Can He₄H₂⁹⁺ as a piece of the simple cubic lattice hold together at any size?

Nuclei 1–6, of charges 2, 1, 2, 2, 1, 2, are fixed at (0,0,0), (0,1,0), (1,1,0), (1,1,1), (2,1,1) and (2,2,1), in units of a. An electron in ℝ³, at distances r₁, …, r₆ from them, has H = −½Δ − 2/r₁ − 1/r₂ − 2/r₃ − 2/r₄ − 1/r₅ − 2/r₆ in atomic units. Does its ground energy E(a), plus the nuclear repulsion, ever fall below He⁺'s −2? If the charges are multiplied by t, below which t* does some size fall under the scaled atom's −2t²?

Bounds are rounded outwards (lower ones down, upper ones up), with coefficients of −1/a² rounded up and sizes after "up to" rounded down. The gap comes from the printed bounds.

The point group Ci makes the sites within {1,6}, {2,5} and {3,4} equivalent. The repulsion is u/a with u = 12/1 + 12/1.41 + 8/1.73 + 1/2.24 + 4/2.45 + 4/3, which with exact distances is between 28.5 and 28.6. So He₄H₂⁹⁺ can be bound only where B = a(−2 − E) exceeds u.

Large a. For any vector field F, ‖∇ψ + Fψ‖² ≥ 0 shows that E is above the least value of W = potential + ½div F − ½F². Take F radial, of size Z(1 − r²/(0.5a)²), within 0.5a of each nucleus Z, and zero elsewhere. There the other charges Z′, at distances xa, attract by at most Φ/a + Gr/a², with Φ = Σ Z′/x and G = Σ Z′/(x(x − 0.5)). So W ≥ −Z²/2 − Φ/a − Gr/a² + (Z²r²/2 − 2Zr)/(0.5a)². Minimizing over r leaves −Z²/2 − Φ/a − (2 + 0.25G/Z)²/(0.5a²). Outside, W is harmonic, and it jumps up on leaving a sphere, so it is no lower. With exact distances and Φ and G rounded up, E is above the least of these:
site 1: Φ = 1/1 + 2/1.41 + 2/1.73 + 1/2.45 + 2/3 ≈ 4.65 and G = 1/(1×0.5) + 2/(1.41×0.914) + 2/(1.73×1.23) + 1/(2.45×1.95) + 2/(3×2.5) ≈ 4.97, giving −2 − 4.65/a − 13.8/a²;
site 2: Φ = 4/1 + 2/1.41 + 1/2.24 + 2/2.45 ≈ 6.68 and G = 4/(1×0.5) + 2/(1.41×0.914) + 1/(2.24×1.74) + 2/(2.45×1.95) ≈ 10.23, giving −0.5 − 6.68/a − 41.6/a²;
site 3: Φ = 3/1 + 3/1.41 + 2/1.73 ≈ 6.28 and G = 3/(1×0.5) + 3/(1.41×0.914) + 2/(1.73×1.23) ≈ 9.26, giving −2 − 6.28/a − 20/a².

Small a. E rises with a (Lieb–Simon) from the united atom's −50, so B ≤ u up to a = 28.5/48 ≥ 0.59. Birman–Schwinger floors carry that on. They keep 2 shells of Sturmians a site, and overstate the attraction by giving all later shells the next one's strength, 1/3:
E(0.59) ≥ −14.1 covers a ≤ 28.5/12.1, so up to 2.3.
From 2.3 on, the large-a formula gives B ≤ 21.4 ≤ 28.5. So no size of this He₄H₂⁹⁺ is bound. With 1 shell the steps only get to 1.7. It takes one step with 2 shells (10 ms) and one step with 3 shells (20 ms).

Charges times t, at size a/t, have t² times the energy and t³ times the repulsion, so t* = sup B/u. (Below it the cluster beats one atom and bare nuclei, though it may still break up in other ways.) The floors below use 9 shells, or where starred Neumann bracketing with a sphere around each nucleus. Between rows E rises, and a²E lies above its chord, being a minimum of functions linear in a. That gives a ceiling on B throughout the stretch from the row before. The last column, from Gaussians, is uncertified.
a | E ≥ | B ≤ | B ≤, throughout | B ≈
0.25 | −22.42 | 5.11 | 5.61 | 5.10
0.5 | −14.51 | 6.26 | 6.26 | 6.25
0.75 | −10.93 | 6.70 | 6.70 | 6.69
1 | −8.874 | 6.88 | 6.88 | 6.86
1.25 | −7.545 | 6.94 | 6.94 | 6.90
1.5 | −6.620 | 6.93 | 6.96 | 6.87
2 | −5.446 | 6.90 | 6.99 | 6.73
2.5 | −4.779 | 6.95 | 6.99 | 6.58
3 | −4.397 | 7.20 | 7.20 | 6.45
4 | −4.063 | 8.26 | 8.26 | 6.33
5 | −3.960 | 9.80 | 9.80 | 6.29
6 | −3.571* | 9.43 | 9.80 | 6.28
Beyond 6, the large-a formula gives B ≤ 9.62. At a = 1.25 a Sturmian trial function has E ≤ −7.471, so B reaches 6.83. The ceiling 9.8 comes from 5 ≤ a ≤ 6, where B is really about 6.28, so most of the slack there is in the floors. So 6.83/28.6 ≤ t* ≤ 9.8/28.5, or t* is in [0.238, 0.344], a gap of 45% of the lower end.